Bazley's projection for a perturbed oscillator in five dimensions

(a) A particle in five dimensions has H = −∇² + V with V = V₀ + P, V₀ = r² and P = 4/(r⁴ + 1) (ħ²/2m = 1). E₀ is its lowest energy. Bound E₀ from below using only matrix elements of 1/P.
(b) As in (a), with V₀ = 4r².

Bounds are rounded outwards (lower ones down, upper ones up). Gaps and percentages come from the rounded numbers as printed.

(a) The ground state has no node, so work among radial states. Here ∇²ψ = ψ″ + 4ψ′/r, with weight r⁴.

With V₀ alone the levels are eₙ = 4n + 5, so E₀ ≥ 5. As P > 0, Cauchy–Schwarz gives P ≥ Σ|φᵢ⟩(M⁻¹)ᵢⱼ⟨φⱼ| over the first few eigenfunctions, with Mᵢⱼ = (φᵢ, φⱼ/P). This leaves all other levels unmoved. Here 1/P = r⁴/4 + 1/4. In units of ‖φ₀‖², integrals are averages over e^(−r²), with ⟨rⁿ⁺²⟩/⟨rⁿ⟩ = (n + 5)/2.

Start with φ₀ = e^(−r²/2):
  M₀₀ = ⟨1/4 + r⁴/4⟩ = 1/4 + 35/16 = 39/16
The lowest level moves to 5 + 16/39 = 211/39, which is under e₁ = 9 and so bounds E₀.

Add φ₁ = (1 − 2r²/5)e^(−r²/2), of energy 9 and squared norm 2/5:
  M₀₁ = ⟨1/4 − r²/10 + r⁴/4 − r⁶/10⟩ = 1/4 − 1/4 + 35/16 − 63/16 = −7/4
  M₁₁ = ⟨1/4 − r²/5 + 29r⁴/100 − r⁶/5 + r⁸/25⟩ = 1/4 − 1/2 + 203/80 − 63/8 + 693/80 = 123/40
On this span the operator is diag(e) + M⁻¹diag(‖φ‖²) = [[16153/2837, 448/2837], [1120/2837, 26157/2837]]. Its characteristic equation 2837E² − 42310E + 148753 = 0 has no root below 5.67, which is under e₂ = 13 and so bounds E₀.

Upper bound. Take ψ = (1 + r⁴)φ with φ = e^(−r²), where the prefactor cancels the denominator of P. Averaging over the normalized φ², ⟨rⁿ⁺²⟩/⟨rⁿ⟩ = (n + 5)/4, so ⟨r²⟩ = 5/4, ⟨r⁴⟩ = 35/16, ⟨r⁶⟩ = 315/64, ⟨r⁸⟩ = 3465/256 and ⟨r¹⁰⟩ = 45045/1024. Then
  norm = ⟨r⁸ + 2r⁴ + 1⟩ = 3465/256 + 35/8 + 1 = 4841/256
  kinetic = ⟨4r¹⁰ − 16r⁸ + 24r⁶ − 16r⁴ + 4r²⟩ = 45045/256 − 3465/16 + 945/8 − 35 + 5 = 12165/256
  potential = ⟨r¹⁰ + 2r⁶ + 4r⁴ + r² + 4⟩ = 45045/1024 + 315/32 + 35/4 + 5/4 + 4 = 69461/1024
and E₀ ≤ (12165/256 + 69461/1024)/(4841/256) < 6.101.

So 5.670 ≤ E₀ ≤ 6.101, a gap of 49% of the shift that P causes (0.876). Numerically (uncertified) E₀ ≈ 5.8756. On the same scale the lower bounds 5.000, 5.410 and 5.670 miss it by 100%, 53% and 23%, and the upper by 26%.

(b) With V₀ alone the levels are eₙ = 2(4n + 5), so E₀ ≥ 10. Here 1/P = r⁴/4 + 1/4. In units of ‖φ₀‖², integrals are averages over e^(−2r²), with ⟨rⁿ⁺²⟩/⟨rⁿ⟩ = (n + 5)/4.

Start with φ₀ = e^(−r²):
  M₀₀ = ⟨1/4 + r⁴/4⟩ = 1/4 + 35/64 = 51/64
The lowest level moves to 10 + 64/51 = 574/51, which is under e₁ = 18 and so bounds E₀.

Add φ₁ = (1 − 4r²/5)e^(−r²), of energy 18 and squared norm 2/5:
  M₀₁ = ⟨1/4 − r²/5 + r⁴/4 − r⁶/5⟩ = 1/4 − 1/4 + 35/64 − 63/64 = −7/16
  M₁₁ = ⟨1/4 − 2r²/5 + 41r⁴/100 − 2r⁶/5 + 4r⁸/25⟩ = 1/4 − 1/2 + 287/320 − 63/32 + 693/320 = 27/32
On this span the operator is diag(e) + M⁻¹diag(‖φ‖²) = [[11578/985, 1792/4925], [896/985, 91914/4925]]. Its characteristic equation 4925E² − 149804E + 1078756 = 0 has no root below 11.7, which is under e₂ = 26 and so bounds E₀.

Upper bound. Take ψ = (1 + r⁴)φ with φ = e^(−7r²/4), where the prefactor cancels the denominator of P. Averaging over the normalized φ², ⟨rⁿ⁺²⟩/⟨rⁿ⟩ = (n + 5)/7, so ⟨r²⟩ = 5/7, ⟨r⁴⟩ = 5/7, ⟨r⁶⟩ = 45/49, ⟨r⁸⟩ = 495/343 and ⟨r¹⁰⟩ = 6435/2401. Then
  norm = ⟨r⁸ + 2r⁴ + 1⟩ = 495/343 + 10/7 + 1 = 1328/343
  kinetic = ⟨49r¹⁰/4 − 28r⁸ + 81r⁶/2 − 28r⁴ + 49r²/4⟩ = 6435/196 − 1980/49 + 3645/98 − 20 + 35/4 = 900/49
  potential = ⟨4r¹⁰ + 8r⁶ + 4r⁴ + 4r² + 4⟩ = 25740/2401 + 360/49 + 20/7 + 20/7 + 4 = 66704/2401
and E₀ ≤ (900/49 + 66704/2401)/(1328/343) = 27701/2324 < 11.920.

So 11.700 ≤ E₀ ≤ 11.920, a gap of 12% of the shift that P causes (1.82). Numerically (uncertified) E₀ ≈ 11.8168. On the same scale the lower bounds 10.000, 11.254 and 11.700 miss it by 100%, 31% and 6.4%, and the upper by 5.7%.